A Landau-level droplet of eight bosons at L = 5 with V₀ and V₂ repulsion: bounds from pair numbers

Eight bosons in the plane are restricted to one Landau level, with orbitals of angular momentum 0, 1, 2, … and total angular momentum L = 5, which leaves 7 states. A pair of relative angular momentum m (even) has the energy V_m = 1 at m = 0, 0.5 at m = 2 and 0 beyond. Bound the least interaction energy E.

After allowing for any numerical error, bounds are rounded outwards (lower ones down, upper ones up).

The energy is Σ V_m n_m, where n_m ≥ 0 is the mean number of pairs with that m, so conditions on the n_m bound it from below. The m of the 28 pairs sum to 8/2 times the part of L that isn't in the centre of mass, so Σ m n_m ≤ 8·5/2 = 20, a mean m ≤ 5/7. The optimum, on the convex hull of V_m, is n₀ = 23 and n₄ = 5, with V₀ = 1 and V₄ = 0, so E ≥ 23·1 + 5·0 → 23.000.

The guiding-centre structure factor at wave number √x is a mean square. Averaged over directions, that says S(x) = 4 exp(x/2) + Σ n_m L_m(x) ≥ 0, with Laguerre's L_m. That optimum satisfies this at all 19 points tried, so nothing is gained.

From above, the best single configuration, in the orbitals 0⁷ 5¹ (exponents are occupations), has n₀, n₂, n₄ ≈ 21.44, 4.38, 2.19 and, from all its unrounded n_m, E ≤ 23.625. Diagonalization gives 18.00, 10.00, 0 and E ≤ 23.001. So the pair bound is already sharp, to within 10⁻⁶ before rounding.

For L = 2 to 7, the best of these methods, rerun at each L, put E in [26.000, 26.001], [25.000, 25.001], [24.000, 24.001], [23.000, 23.001], [22.000, 22.001], [21.000, 21.001]. So it falls strictly on reaching L = 3, 4, 5, 6 and 7, where the lowest state can't be a centre-of-mass excitation.